Testing a bound from the variance for a quartic single well

(a) A particle on the line has H = −d²/dx² + V with V = x⁴/2 + x³/5 − 2x (ħ²/2m = 1). E₀ is its lowest energy. The state ψ = φ = e^(−3(x − 1/2)²/4) has mean energy η and variance σ². Let C = η − σ²/3, which is Temple's formula with the gap above φ in the harmonic problem whose lowest state is φ. Prove or refute the claim E₀ ≥ C.
(b) A particle on the line has H = −d²/dx² + V with V = x⁴/2 + x³/5 − 4x (ħ²/2m = 1). The state ψ = φ = e^(−(x − 1)²) has mean energy η and variance σ². Let C = η − σ²/4, which is Temple's formula with the gap above φ in the harmonic problem whose lowest state is φ. The rest is as in (a).

Bounds are rounded outwards (lower ones down, upper ones up), and in the proof C is rounded towards E₀. Percentages come from the rounded numbers as printed.

(a) For ψ = φ = e^(−3(x − 1/2)²/4), Hψ = (x⁴/2 + x³/5 − 9x²/4 + x/4 + 15/16)φ. Averaging over the normalized φ², x is Gaussian with mean 1/2 and variance 1/3, so ⟨x⟩ = 1/2, ⟨x²⟩ = 7/12, ⟨x³⟩ = 5/8, ⟨x⁴⟩ = 43/48, ⟨x⁵⟩ = 41/32, ⟨x⁶⟩ = 1229/576, ⟨x⁷⟩ = 4181/1152 and ⟨x⁸⟩ = 46955/6912. Then
  (ψ, Hψ) = ⟨x⁴/2 + x³/5 − 9x²/4 + x/4 + 15/16⟩ = 43/96 + 1/8 − 21/16 + 1/8 + 15/16 = 31/96
  ‖Hψ‖² = ⟨x⁸/4 + x⁷/5 − 221x⁶/100 − 13x⁵/20 + 61x⁴/10 − 3x³/4 − 133x²/32 + 15x/32 + 225/256⟩ = 46955/27648 + 4181/5760 − 271609/57600 − 533/640 + 2623/480 − 15/32 − 931/384 + 15/64 + 225/256 = 387467/691200
so η = 31/96 and σ² = 387467/691200 − (31/96)² = 308/675. So C = 31/96 − (308/675)/3 = 11069/64800 < 0.1709. Temple's inequality would need a proof that the rest of the spectrum lies above 31/96 + 3 = 319/96.

For real W(x), integrating ‖ψ′ + Wψ‖² by parts gives H = A†A + U, with A = d/dx + W and U = V + W′ − W². As A†A ≥ 0, E₀ ≥ inf U, and a number lies under U if the difference can be written with no negative term. With W = kx² + bx + a, U = (1/2 − k²)x⁴ + (1/5 − 2bk)x³ − (2ak + b²)x² + (−2ab + 2k − 2)x + b − a², and inf U is largest near a = −0.731, b = 0.715 and k = 0.506. For W = x²/2 + 73x/100 − 37/50,
  W′ = x + 73/100 and W² = x⁴/4 + 73x³/100 − 2071x²/10000 − 2701x/2500 + 1369/2500
  U = x⁴/4 − 53x³/100 + 2071x²/10000 + 201x/2500 + 114/625
  U − 7/40 = (1/4)(x² − 53x/50 − 3/20)² + (3/2500)(x + 3/8)² + 257/160000 ≥ 0
so E₀ ≥ 7/40 = 0.175. That exceeds C, so the claim is true here. From above, E₀ ≤ η.

So 0.1750 ≤ E₀ ≤ 0.3230, a gap of 9.3% of the zero-point energy (1.59). Numerically (uncertified) E₀ ≈ 0.26349. On the same scale the lower bound misses it by 5.6%, and the upper by 3.7%. C ≈ 0.17082 lies below the numerical E₀ by 5.8% of that scale. The next level is near 3.01, against η ≈ 0.323.

(b) For ψ = φ = e^(−(x − 1)²), (H + 1)ψ = (x⁴/2 + x³/5 − 4x² + 4x − 1)φ. Averaging over the normalized φ², x is Gaussian with mean 1 and variance 1/4, so ⟨x⟩ = 1, ⟨x²⟩ = 5/4, ⟨x³⟩ = 7/4, ⟨x⁴⟩ = 43/16, ⟨x⁵⟩ = 71/16, ⟨x⁶⟩ = 499/64, ⟨x⁷⟩ = 925/64 and ⟨x⁸⟩ = 7193/256. Then
  (ψ, (H + 1)ψ) = ⟨x⁴/2 + x³/5 − 4x² + 4x − 1⟩ = 43/32 + 7/20 − 5 + 4 − 1 = −49/160
  ‖(H + 1)ψ‖² = ⟨x⁸/4 + x⁷/5 − 99x⁶/25 + 12x⁵/5 + 83x⁴/5 − 162x³/5 + 24x² − 8x + 1⟩ = 7193/1024 + 185/64 − 49401/1600 + 213/20 + 3569/80 − 567/10 + 30 − 8 + 1 = 15409/25600
so η = −1 − 49/160 = −209/160 and σ² = 15409/25600 − (49/160)² = 813/1600. So C = −209/160 − (813/1600)/4 = −9173/6400 < −1.433. Temple's inequality would need a proof that the rest of the spectrum lies above −209/160 + 4 = 431/160.

With W = kx² + bx + a, U = (1/2 − k²)x⁴ + (1/5 − 2bk)x³ − (2ak + b²)x² + (−2ab + 2k − 4)x + b − a², and inf U is largest near a = −1.46, b = 0.827 and k = 0.558. For W = 17x²/30 + 4x/5 − 43/30,
  W′ = 17x/15 + 4/5 and W² = 289x⁴/900 + 68x³/75 − 443x²/450 − 172x/75 + 1849/900
  U = 161x⁴/900 − 53x³/75 + 443x²/450 − 43x/75 − 1129/900
  U + 805/576 = (x − 3/2)²[(161/900)(x − 153/322)² + 673/28980] + x²/120 ≥ 0
so E₀ ≥ −805/576 > −1.398. That exceeds C, so the claim is true here. From above, E₀ ≤ η.

So −1.398 ≤ E₀ ≤ −1.306, a gap of 4.4% of the zero-point energy (2.08). Numerically (uncertified) E₀ ≈ −1.3439. On the same scale the lower bound misses it by 2.6%, and the upper by 1.8%. C ≈ −1.4333 lies below the numerical E₀ by 4.3% of that scale. The next level is near 2.34, against η ≈ −1.31.